Ising chain, with J₁, J₃, K, L and h

An infinite chain has spins σ = ±1. The energy is the sum over i of w = J₁σᵢ₋₁σᵢ + J₃σᵢ₋₃σᵢ + Kσᵢ₋₃σᵢ₋₂σᵢ₋₁σᵢ + Lσᵢ₋₄σᵢ₋₂σᵢ − hσᵢ. Bound the least energy per site, E₀, over all sequences, for (J₁, J₃, K, L, h) = (2, 2, 2, −2, 3), (−1, 3, −1, 2, 6) and (2, 3, 1, 1, 9).

A sequence is a walk v → v′ on 16 states, the last four symbols, and w(x) is the cost of appending x. For any function u, u(v′) − u(v) telescopes, so E₀ ≥ min [w + u(v′) − u(v)] over all steps. Any cycle's mean cost is an upper bound, and the best u reaches the minimum mean cycle.

For (2, 2, 2, −2, 3), no step is cheaper than appending + to −−−−, so E₀ ≥ −2 − 2 − 2 − 2 − 3 = −11.

v | w(+) | w(−)
++++ | 1 | −1
+++− | −7 | 7
++−+ | 1 | −1
++−− | 1 | −1
+−++ | −7 | 7
+−+− | −7 | 7
+−−+ | 1 | −1
+−−− | −7 | 7
−+++ | 5 | −5
−++− | −3 | 3
−+−+ | −3 | 3
−+−− | −3 | 3
−−++ | −3 | 3
−−+− | −3 | 3
−−−+ | −3 | 3
−−−− | −11 | 11

Write the state as abde. A linear program finds the best polynomial u of each degree.
Karp's algorithm finds the cycle (+++−+−), which gives E₀ ≤ −5. Gaps are relative to the full range of the energy per site, from the minimum to the maximum mean cycle, 16.
Degree 1, 4 coefficients: u = (9a + 11b + 10d + 12e)/5 gives E₀ ≥ −31/5, a gap of 7.5%.
Degree 2, 10 coefficients: u = (2a − d + 3e + 2ab − ad − 3ae)/2 gives E₀ ≥ −5. Then no excess Δ = w + u(v′) − u(v) + 5 is negative:

v | u | Δ(+) | Δ(−)
++++ | 1 | 6 | 4
+++− | 1 | 0 | 14
++−+ | 3 | 2 | 0
++−− | 3 | 4 | 2
+−++ | −1 | 0 | 8
+−+− | −1 | 0 | 8
+−−+ | 1 | 8 | 0
+−−− | 1 | 0 | 8
−+++ | 1 | 10 | 0
−++− | −5 | 10 | 16
−+−+ | 1 | 0 | 6
−+−− | −5 | 8 | 14
−−++ | 3 | 0 | 0
−−+− | −3 | 6 | 6
−−−+ | 3 | 2 | 2
−−−− | −3 | 0 | 16

Δ vanishes along +−+− → −+−+ → +−++ → −+++ → +++− → ++−+ → +−+−, which repeats (+++−+−), so E₀ = (3L − J₁ − J₃ − K − h)/3 = −5. No other cycle ties. A cheapest fault, …(+++−+−) +++−+++−+− (+++−+−)…, pays 2 on ++−+ → +−++. Now vary h ≥ 0 alone. As E₀ is concave, certificates at the crossings and limits (not shown) prove the whole table.

a ground state | E₀ | range
(+++−+−) | (−12 − h)/3 | 0 ≤ h ≤ 6
(+++−) | (−6 − h)/2 | 6 ≤ h ≤ 14
(+) | 4 − h | h ≥ 14

For (−1, 3, −1, 2, 6), no step is cheaper than appending + to +−−+, so E₀ ≥ −1 − 3 − 1 − 2 − 6 = −13.

v | w(+) | w(−)
++++ | −3 | 3
+++− | 1 | −1
++−+ | −5 | 5
++−− | −5 | 5
+−++ | −7 | 7
+−+− | −7 | 7
+−−+ | −13 | 13
+−−− | −9 | 9
−+++ | −7 | 7
−++− | −3 | 3
−+−+ | −1 | 1
−+−− | −1 | 1
−−++ | −11 | 11
−−+− | −11 | 11
−−−+ | −9 | 9
−−−− | −5 | 5

Karp's algorithm finds the cycle (++++−−), which gives E₀ ≤ −17/3. Gaps are relative to the full range, 40/3.
Degree 1, 4 coefficients: u = 2b + 3d + 3e gives E₀ ≥ −7, a gap of 10%.
Degree 2, 10 coefficients: u = (3a + 11b + 11d + 13e − ad − 3bd)/3 gives E₀ ≥ −17/3. Then no excess Δ = w + u(v′) − u(v) + 17/3 is negative:

v | u | Δ(+) | Δ(−)
++++ | 34/3 | 8/3 | 0
+++− | 8/3 | 32/3 | 0
++−+ | 20/3 | 0 | 4/3
++−− | −2 | 0 | 4/3
+−++ | 6 | 8/3 | 8
+−+− | −8/3 | 16/3 | 32/3
+−−+ | −8/3 | 0 | 52/3
+−−− | −34/3 | 8/3 | 12
−+++ | 10 | 0 | 16/3
−++− | 4/3 | 8 | 16/3
−+−+ | 4 | 20/3 | 0
−+−− | −14/3 | 20/3 | 0
−−++ | 14/3 | 0 | 40/3
−−+− | −4 | 8/3 | 16
−−−+ | −16/3 | 20/3 | 16
−−−− | −14 | 28/3 | 32/3

Δ vanishes along ++−− → +−−+ → −−++ → −+++ → ++++ → +++− → ++−−, which repeats (++++−−), so E₀ = (J₁ − J₃ + K − 3L − h)/3 = −17/3. No other cycle ties. A cheapest fault, …(++++−−) +++++−− (++++−−)…, pays 8/3 on ++++ → ++++. Now vary K alone.

a ground state | E₀ | range
(+) | K − 2 | K ≤ −5
(++++−−) | (K − 16)/3 | −5 ≤ K ≤ 13/7
(++++−) | (−18 − 3K)/5 | 13/7 ≤ K ≤ 4
(+++−) | −2 − K | K ≥ 4

For (2, 3, 1, 1, 9), no step is cheaper than appending + to +−−−, so E₀ ≥ −2 − 3 − 1 − 1 − 9 = −16.

v | w(+) | w(−)
++++ | −2 | 2
+++− | −8 | 8
++−+ | −6 | 6
++−− | −8 | 8
+−++ | −10 | 10
+−+− | −12 | 12
+−−+ | −10 | 10
+−−− | −16 | 16
−+++ | −4 | 4
−++− | −10 | 10
−+−+ | −4 | 4
−+−− | −6 | 6
−−++ | −12 | 12
−−+− | −14 | 14
−−−+ | −8 | 8
−−−− | −14 | 14

Karp's algorithm finds the cycle (++++−), which gives E₀ ≤ −26/5. Gaps are relative to the full range, 96/5.
Degree 1, 4 coefficients: u = (8b + 7d + 13e − a)/3 gives E₀ ≥ −20/3, a gap of 7.6%.
Degree 2, 10 coefficients: u = (5a + 16b + 21d + 29e − 4ab − 4ae − 3bd − 7de)/5 gives E₀ ≥ −26/5. Then no excess Δ = w + u(v′) − u(v) + 26/5 is negative:

v | u | Δ(+) | Δ(−)
++++ | 53/5 | 16/5 | 0
+++− | 17/5 | 0 | 16/5
++−+ | 31/5 | 0 | 24/5
++−− | −33/5 | 4 | 36/5
+−++ | 7 | 0 | 48/5
+−+− | −1/5 | 4/5 | 44/5
+−−+ | 1/5 | 0 | 48/5
+−−− | −63/5 | 0 | 16
−+++ | 59/5 | 0 | 4/5
−++− | 7/5 | 0 | 36/5
−+−+ | 37/5 | 4/5 | 8/5
−+−− | −43/5 | 8 | 36/5
−−++ | 5 | 0 | 68/5
−−+− | −27/5 | 4 | 16
−−−+ | −9/5 | 4 | 48/5
−−−− | −89/5 | 36/5 | 96/5

Δ vanishes along +++− → ++−+ → +−++ → −+++ → ++++ → +++−, which repeats (++++−), so E₀ = (J₁ + J₃ − 3K − L − 3h)/5 = −26/5. No other cycle ties. A cheapest fault, …(++++−) +++− (++++−)…, pays 4/5 on −+++ → +++−. Now vary L alone.

a ground state | E₀ | range
(+++−+−) | L − 5 | L ≤ −1
(+++−) | (L − 11)/2 | −1 ≤ L ≤ 5/7
(++++−) | (−25 − L)/5 | 5/7 ≤ L ≤ 5/2
(++++−−) | −3 − L | L ≥ 5/2